Choosing moments to bound the energy of quinoxaline in the Hubbard model

The molecule is C₈H₆N₂, with the SMILES c1ccc2nccnc2c1. Its 10 heavy atoms, numbered in that order, have one π orbital each, and the 11 bonds are 1–2–…–10, 1–10 and 4–9. The Hamiltonian is H = −t Σ hᵢⱼ + Σ εᵢnᵢ + U Σ nᵢ↑nᵢ↓, where hᵢⱼ = Σσ (c†ᵢσ cⱼσ + h.c.) hops along a bond. Here t = 1 and U = 3, so energies are in units of t. The site energy εᵢ is −0.5 on nitrogens 5 and 8, and 0 elsewhere.

E₀ is the lowest energy of this finite lattice model with 10 π electrons. Which of 11 families of constraints raise a lower bound on it most cheaply?

Bounds are rounded outwards (lower ones down, upper ones up), and in the table of candidates, shares between 1.5% and 2% are rounded down. Unless stated otherwise, gaps and percentages come from the printed numbers.

The Hückel levels are −2.414, −1.686, −1.515, −1, −0.764, 0.414, 1, 1.186, 1.550 and 2.229, so 10 free electrons close a shell below a gap of 1.178, at a total of −14.76. With the interaction, the best determinant found, which breaks spin symmetry with |n↑ − n↓| up to 0.59, gives E₀ ≤ −7.5408, and a Lanczos vector of spin 0 over 63,504 determinants gives E₀ ≤ −8.7247. Their difference, 1.1839, serves as the correlation energy.

A ground state makes the matrix ⟨A†B⟩ positive semidefinite for A, B in any list of operators, and has ⟨A†(Σnᵢ − 10)⟩ = 0, so the least ⟨H⟩ under these conditions is a lower bound. The first list has 1, cᵢσ, nᵢ, nᵢ↑nᵢ↓, cᵢ↑cᵢ↓, the spins Sᵢ and their adjoints. Averaging over spin rotations and the symmetry (1↔2, 3↔10, 4↔9, 5↔8, 6↔7) leaves 180 unknown moments, and the bound is −14.6833. No state has the optimal moments found. They make atom 1 empty, single and double with probabilities p₀ = 0.000, p₁ = 1.000 and p₂ = 0.000, for which Cauchy–Schwarz limits √(⟨h₁₂⟩² + ⟨h₁,₁₀⟩²) to √(8p₁)(√p₀ + √p₂) = 0.00, yet they have √(1.206² + 1.449²) = 1.89.

At atom 4 the equations of motion are
  [c₄↑, H] = −c₃↑ − c₅↑ − c₉↑ + 3n₄↓c₄↑,
  [n₄↓c₄↑, H] = 3n₄↓c₄↑ − (n₄↓c₃↑ − S⁻₄c₃↓ + c†₃↓c₄↑c₄↓) − (n₄↓c₅↑ − S⁻₄c₅↓ + c†₅↓c₄↑c₄↓) − (n₄↓c₉↑ − S⁻₄c₉↓ + c†₉↓c₄↑c₄↓).
They suggest some of these 11 candidates, each taken together with adjoints, spin-rotated images and i ↔ j:
- Hubbard operators: nᵢ↓cᵢ↑ on the 10 atoms
- bond hops: c†ᵢσ cⱼσ′ on the 11 bonds
- bond pairs: cᵢσ cⱼσ′ on the 11 bonds
- spin-dressed electrons: Sᶻᵢcⱼ↑ + S⁻ᵢcⱼ↓ on the 11 bonds
- pair-dressed holes: c†ⱼ↓cᵢ↑cᵢ↓ on the 11 bonds
- exchange operators: Sᵢ·Sⱼ on the 11 bonds
- distant spin dressings: Sᶻᵢcₖ↑ + S⁻ᵢcₖ↓ on the 14 pairs i, k two bonds apart
- distant charge dressings: nᵢcₖ↑ on the 14 pairs i, k two bonds apart
- two-site density matrices: ρ ⪰ 0 on the 11 bonds
- three-site density matrices: ρ ⪰ 0 on the 14 connected triples
- stationarity conditions: ⟨[H, A†B]⟩ = 0, true of any eigenstate, for A and B of the form cᵢ↑ or nᵢ↓cᵢ↑

Each round tries every candidate left. The table gives the share of the remaining gap that it closes, and in brackets the moments that it adds. Of those that close at least 2% and a third of the round's largest share, the best per added moment is kept. A row ends when its family is kept. We stop after six rounds. Figures for sets whose bounds aren't printed use unrounded values.

candidate | round 1 | round 2 | round 3 | round 4 | round 5 | round 6
Hubbard operators | 89% (70) | 84% (52)
bond hops | 82% (260) | 73% (249) | 0% (249) | 8% (228) | 2% (196)
bond pairs | 45% (117) | 29% (106) | 0% (106) | 0% (99) | 0% (99) | 0.3% (92)
spin-dressed electrons | 0% (213) | 40% (195) | 53% (283)
pair-dressed holes | 47% (199) | 25% (188) | 9% (276) | 3% (447) | 5% (636) | 9% (622)
exchange operators | 0% (119) | 0% (119) | 0% (119) | 0% (119) | 0% (105) | <0.1% (149)
distant spin dressings | 0% (308) | 17% (308) | 21% (381) | 34% (615)
distant charge dressings | 0% (298) | 7% (298) | 5% (371) | 7% (624) | 4% (832) | 5% (800)
two-site density matrices | 31% (18)
three-site density matrices | 71% (515) | 58% (497) | 16% (476) | 13% (399) | 1.9% (371) | 3% (343)
stationarity conditions | 0% (85) | 1.8% (81) | <0.1% (61) | 0.4% (61) | <0.1% (61) | 1% (54)

round | added | moments | largest block | seconds for the kept set | E₀ ≥ | gap/correlation energy
1 | two-site density matrices | 198 | 10 | 0.2 | −12.8183 | 346%
2 | Hubbard operators | 250 | 10 | 0.3 | −9.3897 | 56%
3 | spin-dressed electrons | 533 | 21 | 0.8 | −9.0396 | 27%
4 | distant spin dressings | 1148 | 35 | 3.3 | −8.9335 | 18%
5 | bond hops | 1344 | 35 | 4.3 | −8.9291 | 17%
6 | pair-dressed holes | 1966 | 46 | 8.0 | −8.9113 | 16%

The spin-dressed electrons work together with the two-site density matrices: they raise the bound by under 0.001 in round 1, but by 1.643 in round 2. Once the Hubbard operators are in, the gain from bond hops falls from 3.004 to under 0.001. Leaving one family out of the final set multiplies its gap by 1.00 (two-site density matrices), 3.2 (Hubbard operators), 2.1 (spin-dressed electrons), 1.48 (distant spin dressings), 1.06 (bond hops) and 1.10 (pair-dressed holes).

Here are some uncertified moments of the optima found, beside the symmetry-averaged trial state's. Spin correlations are left out where the energy needn't fix them yet.

moment | round 1 | round 2 | round 6 | trial state
⟨n₁⟩ | 1.000 | 0.997 | 0.993 | 0.994
⟨n₃⟩ | 1.000 | 0.995 | 0.994 | 0.996
⟨n₄⟩ | 1.000 | 0.979 | 0.980 | 0.980
⟨n₅⟩ | 1.000 | 1.059 | 1.064 | 1.065
⟨n₆⟩ | 1.000 | 0.969 | 0.969 | 0.964
⟨n₁↑n₁↓⟩ | 0.063 | 0.118 | 0.132 | 0.142
⟨n₃↑n₃↓⟩ | 0.063 | 0.109 | 0.130 | 0.140
⟨n₄↑n₄↓⟩ | 0.049 | 0.128 | 0.148 | 0.158
⟨n₅↑n₅↓⟩ | 0.063 | 0.146 | 0.169 | 0.178
⟨n₆↑n₆↓⟩ | 0.063 | 0.105 | 0.121 | 0.128
⟨h₁₂⟩ | 1.328 | 1.111 | 1.057 | 1.051
⟨h₁,₁₀⟩ | 1.328 | 1.195 | 1.246 | 1.280
⟨h₃₄⟩ | 1.176 | 1.007 | 0.998 | 0.975
⟨h₄₅⟩ | 1.176 | 1.012 | 1.001 | 0.980
⟨h₄₉⟩ | 0.952 | 0.923 | 0.949 | 1.002
⟨h₅₆⟩ | 1.328 | 1.199 | 1.246 | 1.279
⟨h₆₇⟩ | 1.328 | 1.106 | 1.058 | 1.053
⟨S₁·S₂⟩ | – | – | −0.249 | −0.229
⟨S₁·S₁₀⟩ | – | – | −0.338 | −0.340
⟨S₃·S₄⟩ | – | – | −0.209 | −0.187
⟨S₄·S₅⟩ | – | – | −0.208 | −0.187
⟨S₄·S₉⟩ | – | – | −0.166 | −0.185
⟨S₅·S₆⟩ | – | – | −0.334 | −0.335

With the multipliers checked in interval arithmetic, the families kept give −8.9113 ≤ E₀ ≤ −8.7247. For other values of U, here is the bracket with the first list and Hubbard operators, and the share of it that one more family closes.

U | 1 | 2 | 4 | 8 | 16
E₀ ≤ | −12.407 | −10.392 | −7.403 | −4.580 | −2.853
E₀ ≥ | −12.516 | −10.761 | −8.309 | −5.683 | −3.617
bond hops | 0% | 0% | 0% | 0% | 0%
bond pairs | 0% | 0% | 0% | 0% | 0%
spin-dressed electrons | 53% | 54% | 51% | 51% | 54%
pair-dressed holes | 10% | 9% | 7% | 5% | 2%
exchange operators | 0% | 0% | 0% | 0% | 0%
distant spin dressings | 24% | 23% | 20% | 16% | 10%
distant charge dressings | 10% | 7% | 3% | 1% | 0.1%
two-site density matrices | 0% | 0% | 0% | 0% | 0%
three-site density matrices | 11% | 14% | 18% | 31% | 45%
stationarity conditions | <0.1% | <0.1% | 0% | 0% | 0%